Rydberg blockade on a king's graph with vacancies (23 atoms), at detuning Δ = 0

23 atoms sit on a square grid of spacing 1 (dots are empty):
  1  2  3  4  5
  6  7  8  9 10
 11 12 13  . 14
 15 16 17 18 19
 20 21 22 23  .
A radius of 1.6 blockades 61 pairs. No such pair may be doubly excited. In units of half the Rabi frequency, H = −Σ σˣᵢ − Δk on the allowed configurations, where k counts excited atoms and Δ = 0. Bound the lowest energy E₀.

Bounds, including those on Hψ/ψ, ⟨k⟩ and the cliques' levels, are rounded outwards (lower ones down, upper ones up). Widths come from the printed bounds.

Keeping the blockade only inside the cliques {1}, {2,3,8}, {4,5,9,10}, {6,7,11,12}, {13}, {14,19}, {15,16,20,21}, {17,18,22,23} enlarges the space, which can only lower the energy. Each clique is then a superatom whose drive grows as √size, with lowest level −√4 = −2, −√3 > −1.733, −√2 > −1.415 and −√1 = −1, so E₀ ≥ −4×2 − 1.733 − 1.415 − 2×1 = −13.148.

Off-diagonal elements are ≤ 0, so E₀ ≥ min Hψ/ψ for any ψ > 0 (Barta). The N(k) configurations with k excitations leave at most F(k) atoms free to be excited. Take ψ = 0.59ᵏ. Then Hψ/ψ (last column) is lowest for an excited set that leaves the most free:
k | N | such a set | its free atoms | F | −k/0.59 − 0.59F ≥
0 | 1 | {} | {1…23} | 23 | −13.57
1 | 23 | {1} | {3,4,5,8…23} | 19 | −12.91
2 | 192 | {5,14} | {1,2,3,6,7,8,11,12,13,15,16,17,20,21,22,23} | 16 | −12.83
3 | 734 | {1,3,5} | {11…23} | 13 | −12.76
4 | 1335 | {1,3,5,14} | {11,12,13,15,16,17,20,21,22,23} | 10 | −12.68
5 | 1122 | {1,3,5,11,20} | {13,14,17,18,19,22,23} | 7 | −12.61
6 | 450 | {1,3,5,11,13,14} | {20,21,22,23} | 4 | −12.53
7 | 82 | {1,3,5,11,13,14,20} | {22,23} | 2 | −13.05
8 | 5 | {1,3,5,11,13,14,20,22} | {} | 0 | −13.56
So this ψ gives E₀ ≥ −13.57. From above, ψ = 0.5ᵏ weights the rows by N×0.25ᵏ, mostly k = 0 (2.7%), k = 1 (15.7%), k = 2 (32.7%), k = 3 (31.3%), k = 4 (14.2%) and k = 5 (3.0%). The unrounded weights give ⟨k⟩ ≥ 2.488, so E₀ ≤ −(2/0.5)⟨k⟩ ≤ −9.95.

Now let ψ be any function of k. Barta gives E₀ ≥ −12.72 if every ratio r(k) = ψ(k+1)/ψ(k) has F(k)r(k) ≤ 12.72 − k/r(k−1). Rounding each down:
  r(0) = 12.72/23 → 0.553
  r(1) = (12.72 − 1/0.553)/19 → 0.5742
  r(2) = (12.72 − 2/0.5742)/16 → 0.5773
  r(3) = (12.72 − 3/0.5773)/13 → 0.5787
  r(4) = (12.72 − 4/0.5787)/10 → 0.5807
  r(5) = (12.72 − 5/0.5807)/7 → 0.5871
  r(6) = (12.72 − 6/0.5871)/4 → 0.625
  r(7) = (12.72 − 7/0.625)/2 → 0.76
and finally 12.72 − 8/0.76 ≈ 2.2 ≥ 0. This is a tridiagonal eigenproblem with squared off-diagonals (k+1)F(k) = 23, 38, 48, 52, 50, 42, 28, 16. Rayleigh's upper bound replaces F(k) by its mean (k+1)N(k+1)/N(k), giving 23, 2²×192/23 ≈ 33.4, 3²×734/192 ≈ 34.4, 4²×1335/734 ≈ 29.1, 5²×1122/1335 ≈ 21.0, 6²×450/1122 ≈ 14.4, 7²×82/450 ≈ 8.93, 8²×5/82 ≈ 3.90.

Barta's and Rayleigh's bounds, each optimized separately, with parameters counted after symmetry and widths relative to the 10.3384 that driving provably gains:
  ψ(k), from the two tridiagonal eigenvalues (8 parameters): [−12.7153, −9.9871], 26%
  a factor per excited atom (23 parameters, 0.1 s): [−12.1410, −10.2941], 18%
  × a function of k (30 parameters, 0.2 s): [−11.3587, −10.3059], 10%
  × a factor per free atom (50 parameters, 0.9 s): [−10.5611, −10.3354], 2.2%
  eigenvector (all 3944 configurations): [−10.3385, −10.3384]

Elsewhere ψ(k) gives [−4.82, −4.45] at Δ = −4, [−22.35, −18.25] at Δ = 2 and [−160.80, −160.19] at Δ = 20. For large Δ the ends approach −8Δ − 16/Δ and −8Δ − 3.90/Δ.